13 strictly correlated electrons in a dome-shaped cloud

In continuous three-dimensional space, 13 electrons have a density ρ ∝ (1 − r²/4)³ for r < 2. Pairs at distance d repel with w = 1/d. V is the least mean repulsion of any plan, a joint distribution of the 13 positions with density ρ.

Bounds on V are rounded outwards (lower ones down, upper ones up), and percentages come from the printed numbers unless stated otherwise.

A first bound uses only ∫r²ρ = 13·(12/11) = 156/11. As Σ_{i<j} d² = 13Σ|r_i|² − |Σr_i|², the mean d² of the 78 pairs is at most (1/6)·(156/11) ≈ 2.36, and since w is falling and convex in d², V is at least 78 times w at that d²: V ≥ 50.7.

Upper bounds. The mean number N(r) within r is 1, 2, … at r = 0.470, 0.605, 0.708, 0.795, 0.875, 0.951, 1.02, 1.10, 1.18, 1.26, 1.36, 1.49. Cut ρ into 2600 thin shells of equal weight, deal them into 200 equally likely configurations, optimize each one's angles and rotate it at random. Placing electrons at N(r) = t, 1 + t, 2 + t, … for 0 < t < 1 gives V ≤ 59.044, the zigzag t, 2 − t, 2 + t, 4 − t, 4 + t, … gives 58.968, and annealing the deal gives 58.950 (13 s).

Lower bounds. Suppose w ≥ g = u(r) + u(r′) + Σ_{l≤L} K_l(r, r′) P_l(cos θ) at all radii and mutual angles θ, where each kernel K_l is positive semidefinite. Summed over all pairs and self-pairs, its term is a sum of squared multipole moments, which average at least those of ρ (zero for l > 0). So V ≥ 12∫ρu + ½∬ρρK₀ − ½Σ∫ρK_l(r, r). A semidefinite program finds g in 20 radial splines, and interval arithmetic checks it everywhere, lowering it slightly where needed. Gaps to the best plan are relative to its repulsion:
L | unknowns | V ≥ | gap | time | g at r = r′ = 0.99
0 | 210 | 42.333 | 28% | 4 s | 0.505
1 | 420 | 55.302 | 6.2% | 6 s | 0.712 + 0.312 cos θ
2 | 630 | 57.858 | 1.9% | 7 s | 0.777 + 0.411 cos θ + 0.138 P₂
3 | 840 | 58.791 | 0.27% | 7 s | 0.821 + 0.491 cos θ + 0.233 P₂ + 0.080 P₃
4 | 1050 | 58.884 | 0.11% | 9 s | 0.837 + 0.522 cos θ + 0.274 P₂ + 0.112 P₃ + 0.027 P₄
6 | 1470 | no gain | 0.11% | 18 s | 0.837 + 0.521 cos θ + 0.274 P₂ + 0.112 P₃ + 0.027 P₄
Terms of g under 0.0005 in size are left out.

So 58.884 ≤ V ≤ 58.950. What follows is uncertified. In the best plan, multipole fluctuations account for 6% of the unrounded gap (l = 1), 7% (l = 2), 3% (l = 3) and 10% (l = 4). The rest is any other l, w − g on the plan's pairs, and discretization.

The bound's derivative approximates the Kantorovich potential v = δV/δρ; a trap −v would balance the repulsion. The last three columns are averages over the best plan, for an electron at r and for the count within r:
r | N(r) | ρ | v − v(1.7) | r² × outward force | distance to nearest neighbour | count's variance
0.27 | 0.20 | 2.4 | 6.25 | 0.18 | 0.83 | 0.2
0.39 | 0.59 | 2.3 | 5.90 | 0.51 | 0.82 | 0.2
0.6 | 1.95 | 1.9 | 5.05 | 1.66 | 0.83 | 0.6
0.73 | 3.25 | 1.7 | 4.41 | 2.70 | 0.86 | 0.5
0.84 | 4.56 | 1.4 | 3.84 | 3.68 | 0.90 | 0.7
0.94 | 5.86 | 1.2 | 3.32 | 4.63 | 0.89 | 0.1
1 | 6.67 | 1.1 | 3.00 | 5.18 | 0.93 | 0.3
1.1 | 8.00 | 0.86 | 2.49 | 6.07 | 0.94 | 1.3
1.2 | 9.27 | 0.67 | 2.01 | 6.85 | 0.97 | 1.1
1.4 | 11.34 | 0.34 | 1.11 | 8.21 | 1.0 | 0.7
1.6 | 12.55 | 0.12 | 0.342 | 9.16 | 1.2 | 0.5
1.7 | 12.83 | 0.054 | 0 | 9.53 | 1.3 | 0.3

How closely the rounded series for g follow w at r = r′ = 0.99:
θ | w | L = 1 | L = 2 | L = 4 | L = 6
15° | 3.869 | 1.013 | 1.298 | 1.696 | 1.695
30° | 1.951 | 0.982 | 1.219 | 1.497 | 1.496
45° | 1.320 | 0.933 | 1.102 | 1.244 | 1.243
60° | 1.010 | 0.868 | 0.965 | 1.007 | 1.006
75° | 0.830 | 0.793 | 0.828 | 0.828 | 0.828
90° | 0.714 | 0.712 | 0.708 | 0.710 | 0.710
105° | 0.637 | 0.631 | 0.615 | 0.635 | 0.635
120° | 0.583 | 0.556 | 0.554 | 0.583 | 0.583
150° | 0.523 | 0.442 | 0.507 | 0.520 | 0.521
180° | 0.505 | 0.400 | 0.504 | 0.504 | 0.505

Each program's dual is a relaxed pair distribution. In any plan 13 + 2⟨Σ_{i<j} P_l(cos θ)⟩ is a mean square, but these distributions need to keep it nonnegative only for l ≤ L:
l | L = 1 | L = 2 | L = 4 | L = 6 | plan
1 | 0.3 | 0.05 | 0.01 | 0.01 | 0.01
2 | −61 | 1.3 | 1.3 | 1.3 | 1.2
3 | 31 | −51 | 1.7 | 1.7 | 2.4
4 | 63 | 70 | 1.0 | 0.9 | 0.8
5 | −8 | 2.8 | 16 | 16 | 21
6 | −22 | 43 | 40 | 41 | 28